A wire network of five cells at flux 1/5 per square

1 1 1 · ·
2 1 1 3 4
1 1 1 5 4

Equal digits mark the unit squares of one cell, and thin wires follow the cells' outlines. With f = 1/5 flux quanta per square, bound the lowest eigenvalue λ of (−i d/ds − a)², where a is the vector potential along a wire and junctions are Kirchhoff. In a superconductor, λ sets the Little–Parks shift of Tc.

Bounds are rounded outwards (lower ones down, upper ones up). Percentages come from the printed bounds.

From the picture's lower left corner, the junctions are at A(0, 2), B(3, 2), C(4, 2), D(0, 1), E(3, 1), F(4, 1), G(3, 0), H(4, 0). A ring of length P whose flux is δ from an integer costs at least (2πδ/P)². Share out each wire's kinetic energy among rings:

cells enclosed | wires | P | flux | level | share | share×level ≥
1 | AB AD′ BE DG EG | 14 | 8/5 | 4π²/1225 | 1/2 | 0.0161
2 | AD AD′ | 4 | 1/5 | π²/100 | 1/2 | 0.0493
3 | BC BE CF EF | 4 | 1/5 | π²/100 | 1/2 | 0.0493
4 | CF CH FH | 6 | 2/5 | 4π²/225 | 1/2 | 0.0877
5 | EF EG FH GH | 4 | 1/5 | π²/100 | 1/2 | 0.0493
1, 2, 3, 4, 5 | AB AD BC CH DG GH | 16 | 13/5 | π²/400 | 1/2 | 0.0123

No wire's shares may exceed 1 in all, and each wire collects share×level from every ring through it. The phase θ is for later.

wire | cells beside it | ℓ | θ = 2πf∫x dy | share used | cost per probability
AB | 1 | 5 | −6π/5 | 1 | 0.0161 + 0.0123 = 0.0284
AD | 2 | 1 | 0 | 1 | 0.0493 + 0.0123 = 0.0616
AD′ | 1, 2 | 3 | −2π/5 | 1 | 0.0161 + 0.0493 = 0.0654
BC | 3 | 1 | 0 | 1 | 0.0493 + 0.0123 = 0.0616
BE | 1, 3 | 1 | −6π/5 | 1 | 0.0161 + 0.0493 = 0.0654
CF | 3, 4 | 1 | −8π/5 | 1 | 0.0493 + 0.0877 = 0.1370
CH | 4 | 4 | −4π | 1 | 0.0877 + 0.0123 = 0.1000
DG | 1 | 4 | 0 | 1 | 0.0161 + 0.0123 = 0.0284
EF | 3, 5 | 1 | 0 | 1 | 0.0493 + 0.0493 = 0.0986
EG | 1, 5 | 1 | −6π/5 | 1 | 0.0161 + 0.0493 = 0.0654
FH | 4, 5 | 1 | −8π/5 | 1 | 0.0877 + 0.0493 = 0.1370
GH | 5 | 1 | 0 | 1 | 0.0493 + 0.0123 = 0.0616

The cheapest wire bounds the whole, so λ ≥ 0.0284, set by AB and DG. From above, London's trial state has constant modulus. If its phase winds (2, 0, 0, 1, 0) times around the cells, its loop currents 2πj obey Kirchhoff's equations, with lengths as resistances and winding − flux as the source:

14j₁ − 3j₂ − j₃ − j₅ = 2 − 8/5
−3j₁ + 4j₂ = −1/5
−j₁ + 4j₃ − j₄ − j₅ = −1/5
−j₃ + 6j₄ − j₅ = 1 − 2/5
−j₁ − j₃ − j₄ + 4j₅ = −1/5

Thus j ≈ (0.0159, −0.0381, −0.0315, 0.0895, −0.0315), and Σj×(right side) ≈ 0.08028. Times 4π², over the total length 24, this gives λ ≤ 0.1321. The windings (2, 0, 0, 0, 0) give the next-lowest value, 0.1485.

Solving on each wire gives an exact count. The levels below k² number Σ⌊kℓ/π⌋ plus the negative pivots of the Hermitian matrix with diagonal Σ cot kℓ and off-diagonals −Σexp(iθ)/sin kℓ.

Here every kℓ is below π, so only the pivots count.

k | pivots, A to H | count
0.279 | 4.57, 6.93, 5.57, 0.766, 7.35, 5.40, 2.61, 4.7×10⁻⁵ | 0
0.2791 | 4.57, 6.93, 5.57, 0.764, 7.34, 5.39, 2.60, −0.024 | 1

The count gives 0.077841 ≤ λ ≤ 0.077897. The rings reach 36% of that upper bound, and London's exceeds it by 70%.

The three methods at this and other fields:

flux f | rings' bound, best shares | λ | London's bound | windings
1/16 | 0.0221 | 0.0366 to 0.0367 | 0.0373 | (1, 0, 0, 0, 0)
1/8 | 0.0288 | 0.0474 to 0.0475 | 0.0650 | (1, 0, 0, 0, 0)
3/16 | 0.0427 | 0.0787 to 0.0788 | 0.135 | (2, 0, 0, 0, 0)
1/5 | 0.0303 | 0.077841 to 0.077897 | 0.133 | (2, 0, 0, 1, 0)
1/4 | 0.0474 | 0.100 to 0.101 | 0.144 | (2, 0, 0, 1, 0)
3/8 | 0.0377 | 0.153 to 0.154 | 0.245 | (4, 0, 0, 1, 0)
1/2 | 0.0622 | 0.158 to 0.159 | 0.289 | (4, 0, 0, 1, 1)